Barta bounds for the odd (1,0) level of charges 4 and 1 in a plane at R = 2.5

An electron in ℝ² has H = −½Δ − 4/r_A − 1/r_B in atomic units, with A and B fixed 2.5 apart. With ξ = (r_A+r_B)/2.5 and η = (r_B−r_A)/2.5, the odd (1,0) state is y f(ξ)g(η), y being the coordinate across the axis, where f has one node and g has no node. We enclose its energy E without any integral.

Bounds are rounded outwards (lower ones down, upper ones up). Gaps come from the printed bounds.

For E = −(8/25)p², 2r_Ar_B(H−E) acts on fg as the sum of
X = −(ξ²−1)∂² − 3ξ∂ + p²(ξ²−1) − 12.5ξ and Y = −(1−η²)∂² + 3η∂ + p²(1−η²) − 7.5η.
X's second eigenvalue α and Y's lowest β grow with p and cancel at this level, so α + β ≥ 0 at some p proves E ≥ −(8/25)p². Barta's inequality, applied between the nodes, keeps them within the ranges of Xf/f and Yg/g for trial functions with the right numbers of nodes. These ratios have poles unless Xf and Yg vanish at the nodes.

From below, take p = 2.21, t = (ξ−1)/(ξ+1) in [0,1), and f = (ξ+1)^(1.33) e^(−2.21ξ)h(t). Then Xf/f has the term (4.42×2.83 − 12.5)ξ ≥ 0.0086, and the rest is −7.8736 − 2.4339t − [t(1−t)²h″ + (1.5 − 8.18t − 2.16t²)h′]/h. Put h = (t−0.176)exp(∫v dt) with v ≈ 0.0276, which makes Xf vanish at 0.176. That makes the rest
0.6078 + 0.0514t + 0.0059t² − 0.0008t³,
which runs from 0.6078 at t = 0 to 0.6643 at 1. Adding the ξ term's 0.0086, α ≥ 0.616.
Put g = exp(∫v dη) with v = 2.34 − 0.04η. Then Yg/g = 4.8841 − 7.5η − 4.8841η² − (1−η²)(5.4356 − 0.1872η + 0.0016η²) + 3η(2.34 − 0.04η)
= −0.5515 − 0.2928η + 0.4299η² − 0.1872η³ + 0.0016η⁴,
whose turning and end values are 0.3600 at η = −1, −0.6137 at 0.51 and −0.6000 at 1. So β ≥ −0.614, α + β ≥ 0.002, and E ≥ −(8/25)(2.21)² ≥ −1.5630. Here and below, coefficients are shown rounded, but each step and value uses the exact ones.

From above, take p = 2.2, and f = (ξ+1)^(1.34) e^(−2.2ξ)h(t). Then Xf/f has the term (4.4×2.84 − 12.5)ξ ≤ −0.004, and the rest is −7.906 − 2.4656t − [t(1−t)²h″ + (1.5 − 8.12t − 2.18t²)h′]/h. Put h = (t−0.177)exp(∫v dt) with v ≈ 0.0231, which makes Xf vanish at 0.177. That makes the rest
0.5339 − 0.0144t + 0.0052t² − 0.0005t³,
which runs from 0.5339 at t = 0 to 0.5242 at 1. Adding the ξ term's −0.004, α ≤ 0.530.
Put g = exp(∫v dη) with v = 2.48 − 0.2η. Then Yg/g = 4.84 − 7.5η − 4.84η² − (1−η²)(5.9504 − 0.992η + 0.04η²) + 3η(2.48 − 0.2η)
= −1.1104 + 0.932η + 0.4704η² − 0.992η³ + 0.04η⁴,
whose turning and end values are −0.5400 at η = −1, −1.3441 at −0.42, −0.5525 at 0.76 and −0.6600 at 1. So β ≤ −0.540, α + β ≤ −0.01, and E ≤ −(8/25)(2.2)² ≤ −1.548.

At p = 2.21, α's floor 0.616 becomes −2.87 with the node 0.176 at 0.166 and −0.39 with the node 0.176 at 0.186. At p = 2.21, β's floor −0.614 becomes −7.62 without the coefficient 2.34 and −0.69 without the coefficient −0.04. Without (ξ+1)^(1.33), Xf/f would fall like −5.87ξ and give no bound.

Tuning p, the nodes and the polynomials in the two exponents, of the listed degrees in t and η, gives these bounds on E. It starts from a fit to the finite-difference results below. The slack is how far the floors lie under α and β at the true p.
degrees | lower | upper | gap/(−E) | slack under α, β | time
1, 0 | −2.68 | −0.78 | 122% | 0.0001, 7 | 50 ms
1, 1 | −1.563 | −1.483 | 5.1% | 0.0001, 0.02 | 50 ms
2, 2 | −1.5601 | −1.5517 | 0.54% | 6×10⁻⁶, 0.005 | 70 ms
2, 3 | −1.5597 | −1.5580 | 0.11% | 6×10⁻⁶, 0.001 | 70 ms
3, 4 | −1.55952 | −1.55926 | 0.017% | <10⁻⁶, 0.0004 | 90 ms
4, 6 | −1.559479 | −1.559463 | 0.0010% | <10⁻⁶, 3×10⁻⁵ | 0.1 s
5, 8 | −1.5594748 | −1.5594735 | 8.3×10⁻⁵% | <10⁻⁶, 4×10⁻⁶ | 0.1 s

Finite differences, uncertified, give E ≈ −1.55947 and α = −β ≈ 0.6084, with f vanishing at t ≈ 0.176. At degree 2, the best Yg/g touches its floor at 0.55 (weight 0.66) and 1.00 (weight 0.34), the weights being the Lagrange multipliers of the search for the highest floor. As a distribution these have ⟨η⟩ = 0.70 and ⟨η²⟩ = 0.54, against the true 0.70 and 0.55.